Handy–Bessis bounds for the well 2 exp(3x) − exp(−x) + 0.5 exp(−2x)

A particle on the whole line has H = ½p² + V, with V = 2 exp(3x) − exp(−x) + 0.5 exp(−2x) and ħ = m = 1. Bound the lowest level, E₀.

Bounds, including derived ones, are rounded outwards (lower ones down, upper ones up). Widths and widening factors come from the printed numbers.

In z = eˣ the potential is 2z³ − z⁻¹ + 0.5z⁻², and a prime is d/dx = z d/dz. The lowest state has no node, so μₜ = ∫zᵗψ dx are the moments of a positive measure. For a test function h, (H − E)h = R with
  R = −0.5h″ + (2z³ − z⁻¹ + 0.5z⁻² − E)h.
At E = E₀, ∫Rψ dx = 0. Taking h = zᵗ for any integer t gives
  2μₜ₊₃ − [0.5t² + E]μₜ − μₜ₋₁ + 0.5μₜ₋₂ = 0
With μ₀ = 1, in terms of E, μ₁, μ₋₁, μ₂ and μ₋₂,
  μ₃ = 0.5E + 0.5μ₋₁ − 0.25μ₋₂
  μ₋₃ = μ₋₁ + 2Eμ₋₁ − 4μ₂ + 2μ₋₂
  μ₄ = 0.5 + 0.25μ₁ + 0.5Eμ₁ − 0.25μ₋₁
  μ₋₄ = −4μ₁ + 2μ₋₁ + 4Eμ₋₁ − 8μ₂ + 8μ₋₂ + 2Eμ₋₂

Their Hankel matrix must be positive, also when weighted by z. Where that fails, some h has R > 0, which the integral above forbids at E₀. At E = 1,
  h = 3000z² − 12000z + 15300 − 4300z⁻¹ + 400z⁻² + z⁻³
  h″ = 12000z² − 12000z − 4300z⁻¹ + 1600z⁻² + 9z⁻³
  R = 6000z⁵ − 24000z⁴ + 30600z³ − 17600z² + 15800z − 1798 − 14850z⁻¹ + 10750z⁻² − 2555.5z⁻³ + 199z⁻⁴ + 0.5z⁻⁵
R is positive for z > 0, with minimum 110 at z ≈ 0.572. As h > 0 too, the local energy E + R/h exceeds E, and E₀ > 1 (Barta).
At E = 2.5,
  h = 50000z³ − 300000z² + 680000z − 655000 + 233000z⁻¹ − 35000z⁻² + 2000z⁻³ + z⁻⁴
  h″ = 450000z³ − 1200000z² + 680000z + 233000z⁻¹ − 140000z⁻² + 18000z⁻³ + 16z⁻⁴
  R = 100000z⁶ − 600000z⁵ + 1360000z⁴ − 1660000z³ + 1766000z² − 1785000z + 811500 + 296002z⁻¹ − 403000z⁻² + 137500z⁻³ − 19510.5z⁻⁴ + 999z⁻⁵ + 0.5z⁻⁶
R is positive for z > 0, with minimum 2000 at z ≈ 0.331. Here h changes sign at z ≈ 0.239 and 1.53. Kept only where h < 0, so that hR < 0, the test function is a trial state of energy below E, so E₀ < 2.5.
The table has the best bounds found as more moments are used, each with an exactly checked h. Diagonalization guides the search for E. The interval's width is relative to the first excitation energy, E₁ − E₀ ≈ 3.48.

moments | matrix size | E₀ | width | seconds
z⁻³ to z³ | 4 | ≥ 0.1 | — | 0.03
z⁻⁴ to z⁴ | 5 | ≥ 0.3 | — | 0.03
z⁻⁵ to z⁵ | 6 | ≥ 1.1 | — | 0.04
z⁻⁶ to z⁶ | 7 | [1.29, 2.3] | 0.29 | 0.05
z⁻⁷ to z⁷ | 8 | [1.62, 2.07] | 0.13 | 0.05
z⁻⁸ to z⁸ | 9 | [1.66, 1.781] | 0.035 | 0.07
z⁻¹⁰ to z¹⁰ | 11 | [1.729, 1.7389] | 0.0028 | 0.09
z⁻¹² to z¹² | 13 | [1.7343, 1.73568] | 4.0×10⁻⁴ | 0.1
z⁻¹⁴ to z¹⁴ | 15 | [1.73498, 1.73533] | 1.0×10⁻⁴ | 0.1
z⁻¹⁶ to z¹⁶ | 17 | [1.735167, 1.735239] | 2.1×10⁻⁵ | 0.2

With moments from z⁻⁸ to z⁸: leaving out the matrix weighted by z widens the interval to [1.54, 7.3], by a factor of 48.

Let E* be the lowest level for V = 2 exp(3x) − 0.5 exp(−x) + 0.5 exp(−2x). With test functions h,
  R = −0.5h″ + (2z³ − 0.5z⁻¹ + 0.5z⁻² − E)h
  2μₜ₊₃ − [0.5t² + E]μₜ − 0.5μₜ₋₁ + 0.5μₜ₋₂ = 0
  μ₃ = 0.5E + 0.25μ₋₁ − 0.25μ₋₂
  μ₋₃ = μ₋₁ + 2Eμ₋₁ − 4μ₂ + μ₋₂
  μ₄ = 0.25 + 0.25μ₁ + 0.5Eμ₁ − 0.25μ₋₁
At E = 1.8,
  h = 2000z² − 8000z + 10600 − 3100z⁻¹ + 300z⁻² + z⁻³
  h″ = 8000z² − 8000z − 3100z⁻¹ + 1200z⁻² + 9z⁻³
  R = 4000z⁵ − 16000z⁴ + 21200z³ − 13800z² + 18000z − 14078 − 2170z⁻¹ + 5710z⁻² − 1706.3z⁻³ + 149.5z⁻⁴ + 0.5z⁻⁵
R is positive for z > 0, with minimum 26 at z ≈ 0.651. Also h > 0, so E* > 1.8.
At E = 3.5,
  h = 40000z³ − 280000z² + 720000z − 765000 + 294500z⁻¹ − 48000z⁻² + 3000z⁻³ + z⁻⁴
  h″ = 360000z³ − 1120000z² + 720000z + 294500z⁻¹ − 192000z⁻² + 27000z⁻³ + 16z⁻⁴
  R = 80000z⁶ − 560000z⁵ + 1440000z⁴ − 1850000z³ + 2109000z² − 2816000z + 2183500 − 435498z⁻¹ − 265750z⁻² + 147250z⁻³ − 25511.5z⁻⁴ + 1499.5z⁻⁵ + 0.5z⁻⁶
R is positive for z > 0, with minimum 1200 at z ≈ 1.15. Here h changes sign at z ≈ 0.251 and 1.60, so E* < 3.5.
Moments from z⁻¹⁶ to z¹⁶ put E* in [2.633213, 2.633232], and E* − E₀ in [0.897974, 0.898065].